Ground-state conditions on ⟨Z⟩ for the mixed-field Ising antiferromagnet on a modulated simple cubic lattice, J = (1, 0.3), g = 2.5, h = 2.5

Spins 1/2 with Pauli matrices X, Y, Z sit on an infinite simple cubic lattice with a periodic pattern of couplings. Its 3D cell has three sites (A1, A2, B), and A2(−1,0,0) is A2 shifted by (−1,0,0) cells. Each cell's nine bonds form two symmetry classes:
class 1, J₁ = 1: A1–A2, A1–A2(−1,0,0), A1–A2(−1,1,0) (making sheets)
class 2, J₂ = 0.3: A1–B, A1–B(0,1,0), A1–B(−1,1,0), A2–B(0,0,−1), A2–B(1,0,−1), A2–B(0,1,−1) (making sheets)
H = Σ J ZᵢZⱼ − h Σ Xᵢ − g Σ Zᵢ counts each bond once, with g = 2.5 and h = 2.5. Bound m(A), the mean of ⟨Z⟩ over the A sites, from both sides, for every periodic state that has the least energy per site, e.

Bounds and ranges are rounded outwards (lower ends down, upper ends up). Widths and percentages come from the printed numbers.

Let z₁, z₂ be the means of ⟨ZZ⟩ over each class, x(A), x(B) those of ⟨X⟩ over each letter's sites and m(A), m(B) those of ⟨Z⟩ over each letter's sites. Then e = z₁ + 0.6 z₂ − (5/3)x(A) − (5/6)x(B) − (5/3)m(A) − (5/6)m(B). A ground state is stationary, ⟨[H, O]⟩ = 0 for any local O. It is also stable, ⟨P†[H, P]⟩ ≥ 0, as no local operator P can lower its energy (Bratteli–Kishimoto–Robinson). Both conditions are linear in the state, so they survive averaging over symmetries.

Call A1 site 0 and its neighbours A2, A2(−1,0,0), A2(−1,1,0), B, B(0,1,0), B(−1,1,0) sites 1 to 6. Then
  [H, Z₀]/2i = 2.5 Y₀
  [H, Y₀]/2i = 2.5 X₀ − 2.5 Z₀ − X₀Z₁ − X₀Z₂ − X₀Z₃ − 0.3 X₀Z₄ − 0.3 X₀Z₅ − 0.3 X₀Z₆
For P = aZ₀ + ibY₀, stability reads a²(2.5 x(A)) + 2ab(2.5) + b²(2.5 m(A) + 2.5 x(A) − 3z₁ − 0.9 z₂) ≥ 0 for all real a and b. In particular a = ±b gives 5x(A) + 2.5 m(A) − 3z₁ − 0.9 z₂ + 5 ≥ 0 and 5x(A) + 2.5 m(A) − 3z₁ − 0.9 z₂ − 5 ≥ 0.
Stationarity of Y₀Z₁, with equivalent strings merged, is
  −x(A) + 2.5 ⟨X₀Z₁⟩ + 2.5 ⟨Y₀Y₁⟩ − 2.5 z₁ − 2⟨X₀Z₁Z₂⟩ − 0.6 ⟨X₀Z₁Z₄⟩ − 0.3 ⟨X₀Z₁Z₆⟩ = 0.

Any state bounds e from above. These repeat a unit along the given cell vectors, perhaps with commuting or disjoint gates on top, so that interval arithmetic can evaluate them on the infinite lattice.
optimized unit | repeated by | e ≤
six unentangled spins | (1,0,0) (0,1,0) (0,0,2) | −3.0703
three spins with 9 commuting gates exp(−iθSᶻSᶻ), one a bond, in local axes | (1,0,0) (0,1,0) (0,0,1) | −3.1387
one 16-site and eight 1-site clusters | (2,−2,−1) (1,0,1) (0,2,−1) | −3.1203
one 15-site cluster joined by three 4-site gates | (2,−1,−1) (1,0,1) (1,−2,0) | −3.1400

The matrix ⟨P†Q⟩ over any list of operators is positive semidefinite in every state. A ground state averaged over symmetries keeps its energy, so entries can be equated under translations and 12 point operations, and many vanish or coincide by spin symmetries and time reversal. Optimizing over the remaining entries, or moments, is a semidefinite program, whose dual certificate is verified in interval arithmetic. Lists are centred on A1 and B, with 1 included, and reach is the sum of an operator's sites' distances from the centre, in bonds. This positivity uses X, Y, Z to reach 2 (75+75); H's own bond strings to reach 3 (36+36); other Pauli strings on bonds to reach 1 (48+48). Stability uses X, Y, Z to reach 1 (21+21); bond strings to reach 1 (54+54). The equations come from those short products O of two listed operators whose commutator needs no new moment. Each row minimizes and maximizes m(A), and also e where no trial energy is assumed.
row | constraints | moments | equations | m(A) | width, of the possible 2 | e | seconds for m(A)
1 | positivity, and e at most the unentangled state's | 869 | 0 | 0.088 to 0.502 | 21% | ≥ −3.1539 | 2
2 | positivity, and e at most the best trial state's | 869 | 0 | 0.208 to 0.379 | 8.6% | ≥ −3.1539 | 2
3 | positivity and stationarity, with no trial state | 869 | 33 | −0.923 to 0.511 | 72% | −3.1538 to 4.6512 | 2
4 | row 3, and stability for P on one site | 869 | 33 | 0.246 to 0.321 | 3.8% | −3.1538 to −3.0633 | 2
5 | row 3, and stability for sums of one-site operators | 869 | 33 | 0.266 to 0.312 | 2.3% | −3.1538 to −3.1225 | 2
6 | row 5, with bond strings in those sums | 1366 | 90 | 0.285 to 0.310 | 1.3% | −3.1537 to −3.1394 | 6
7 | row 6 without stationarity | 1366 | 0 | 0.272 to 0.311 | 2.0% | −3.1539 to −3.1377 | 6
8 | row 6, and e at most the best trial state's | 1366 | 90 | 0.285 to 0.310 | 1.3% | ≥ −3.1537 | 7
9 | row 8 with longer lists | 3010 | 144 | 0.290 to 0.308 | 0.90% | ≥ −3.1495 | 52

Row 9 takes X, Y, Z to reach 3 (189+189); H's own bond strings to reach 5 (114+114) for positivity. The trial energy alone (row 2) leaves a window of 0.171, stability and stationarity alone (row 6) leave 0.025, and together (row 8) they leave 0.025. With no wavefunction at all, the conditions prove e ≤ −3.1394, which beats the unentangled state but not the best one.

The rows' certificates aren't printed. Row 9 gives the best lower bound on e, and a trial state the best upper one. So −3.1495 ≤ e ≤ −3.1400, which is 0.0697 to 0.0792 below the unentangled state's −3.0703. Diagonalizing 12 sites with periods (1,0,1) (1,0,−1) (1,−2,0) gives an uncertified −3.1482.
The result is 0.290 ≤ m(A) ≤ 0.308, from row 9. The unentangled state has 0.301, and the best trial state has 0.307. Row 8 also bounds other symmetry-averaged means:
mean | proved range
z₁ | −0.133 to −0.043
z₂ | 0.104 to 0.158
x(A) | 0.869 to 0.910
ZZ on A1–A1(1,0,0) (2 steps apart) | 0.105 to 0.220
ZZ on A1–A2(0,0,1) (2 steps apart) | 0.011 to 0.213
ZZ on A1–A1(0,0,1) (3 steps apart) | −0.086 to 0.205

At other fields, row 6 needs no trial state to give:
h | m(A) | e | width of e's range, relative to its lower end
1 | 0.094 to 0.333 | −2.0944 to −1.9060 | 9.0%
1.5 | 0.174 to 0.325 | −2.3790 to −2.2947 | 3.5%
2 | 0.247 to 0.319 | −2.7411 to −2.7086 | 1.2%
3 | 0.289 to 0.299 | −3.5901 to −3.5827 | 0.21%
3.5 | 0.283 to 0.288 | −4.0398 to −4.0353 | 0.11%
4.5 | 0.262 to 0.264 | −4.9632 to −4.9612 | 0.040%